Ground state of a quantum tree with four Dirichlet ends

The wires are AB, AC, CD, CF, GI, JK, HO, JO of length 1; CE, FG, FH, GJ, AO, HO of length 3. On each, the Hamiltonian is −d²/dx². At an end marked O, ψ = 0. At the vertices A to K, ψ is continuous and its outgoing slopes add up to zero. Bound the lowest level λ₁.

Bounds are rounded outwards (lower ones down, upper ones up), and the tabulated energies are rounded up. Gaps come from the printed bounds.

The total length is 26, and cutting AB, CD, CE, GI or JK would isolate a part from O, so rearrangement onto an interval with one free end gives λ₁ ≥ π²/2704 ≥ 0.00365.

The torsion function w solves −w″ = 1. Its vertex values, named after the vertices, obey Σ(own − neighbour's)/ℓ = Σℓ/2, summed over a vertex's wires, of lengths ℓ:

14A − 6B − 6C = 15
−2A + 2B = 1
−3A + 10C − 3D − E − 3F = 9
−2C + 2D = 1
−2C + 2E = 9
−6C + 10F − 2G − 2H = 21
−2F + 10G − 6I − 2J = 21
−2F + 10H = 21
−2G + 2I = 1
−2G + 14J − 6K = 15
−2J + 2K = 1

So (A, B, C, D, E, F, G, H, I, J, K) = (6117, 6277, 7196, 7356, 8636, 6675, 6420, 2007, 6580, 2325, 2485)/320.

wire | ℓ | w, with x from the first end | maximum | ∫w | ∫w²
AB | 1 | 6117/320 + x − x²/2 | 19.62 at B | 19.45 | 378.3
AC | 1 | 6117/320 + 1239x/320 − x²/2 | 22.49 at C | 20.88 | 437.1
CD | 1 | 1799/80 + x − x²/2 | 22.99 at D | 22.82 | 520.8
CE | 3 | 1799/80 + 3x − x²/2 | 26.99 at E | 76.46 | 1954.2
CF | 1 | 1799/80 − 361x/320 − x²/2 | 22.49 at C | 21.76 | 473.6
FG | 3 | 1335/64 + 79x/64 − x²/2 | 21.62 at x = 79/64 | 63.63 | 1350.2
FH | 3 | 1335/64 − 269x/80 − x²/2 | 20.86 at F | 42.95 | 668.3
GI | 1 | 321/16 + x − x²/2 | 329/16 at I | 979/48 | 416.0
GJ | 3 | 321/16 − 177x/64 − x²/2 | 321/16 at G | 43.24 | 664.6
JK | 1 | 465/64 + x − x²/2 | 7.766 at K | 7.60 | 57.8
AO | 3 | 6117/320 − 1559x/320 − x²/2 | 19.12 at A | 30.92 | 410.4
HO | 3 | 2007/320 − 189x/320 − x²/2 | 6.272 at H | 11.66 | 55.5
HO | 1 | 2007/320 − 1847x/320 − x²/2 | 6.272 at H | 3.22 | 13.6
JO | 1 | 465/64 − 433x/64 − x²/2 | 7.266 at J | 3.72 | 18.2

For a positive function, the least value of −w″/w is a lower bound (Barta), so λ₁ ≥ 1/max w ≥ 0.03705. As a trial state, w gives λ₁ ≤ ∫w/∫w² ≈ 388.7/7419, at most 0.05240.

A bound on λ₂ comes from the trace of the Green function. Between vertices it is the inverse R of the conductance matrix, and 320R has the lower triangle

A: 573
B: 573 893
C: 444 444 592
D: 444 444 592 912
E: 444 444 592 592 1552
F: 315 315 420 420 420 525
G: 180 180 240 240 240 300 720
H: 63 63 84 84 84 105 60 213
I: 180 180 240 240 240 300 720 60 1040
J: 45 45 60 60 60 75 180 15 180 285
K: 45 45 60 60 60 75 180 15 180 285 605

Setting ψ = 0 at all vertices lowers no level, and reduces Σ1/λₙ by T = Σℓ(Rᵤᵤ + Rᵤᵥ + Rᵥᵥ)/3 = (2039 + 1609 + 2096 + 8208 + 1537 + 4635 + 2529 + 2480 + 3555 + 1175 + 1719 + 639 + 213 + 285)/960 = 32719/960. It leaves the lowest levels π²/9 and π²/9. So 1/λ₁ ≤ T + 9/π², or λ₁ ≥ 0.02857, and 1/λ₂ ≤ T + 18/π² − 1/0.05240, or λ₂ ≥ 0.0594.

With more digits, the energy of w is 388.707/7418.72 ≈ 0.052395, and its variance is 26/7418.72 − 0.052395² ≈ 0.0007594. Temple's bound is 0.052395 − 0.0007594/(0.0594 − 0.052395), which leaves nothing. Each further step solves −v″ = w and replaces w by v. The table gives its energy and variance, and Temple's bound both with λ₂ ≥ 0.0594 and with λ₂ ≥ 0.143, which an exact count of levels proves.

step | upper | variance | lower, with 0.0594 | with 0.143 | smaller gap/upper | time so far
1 | 0.05240 | 0.0007594 | no bound | 0.04401 | 16% | <1 ms
2 | 0.050982 | 9.7×10⁻⁶ | 0.04982 | 0.05087 | 0.22% | 2 ms
3 | 0.05092376 | 6.7×10⁻⁷ | 0.0508447 | 0.0509164 | 0.014% | 4 ms
4 | 0.05091788 | 7.7×10⁻⁸ | 0.05090880 | 0.05091704 | 0.0016% | 7 ms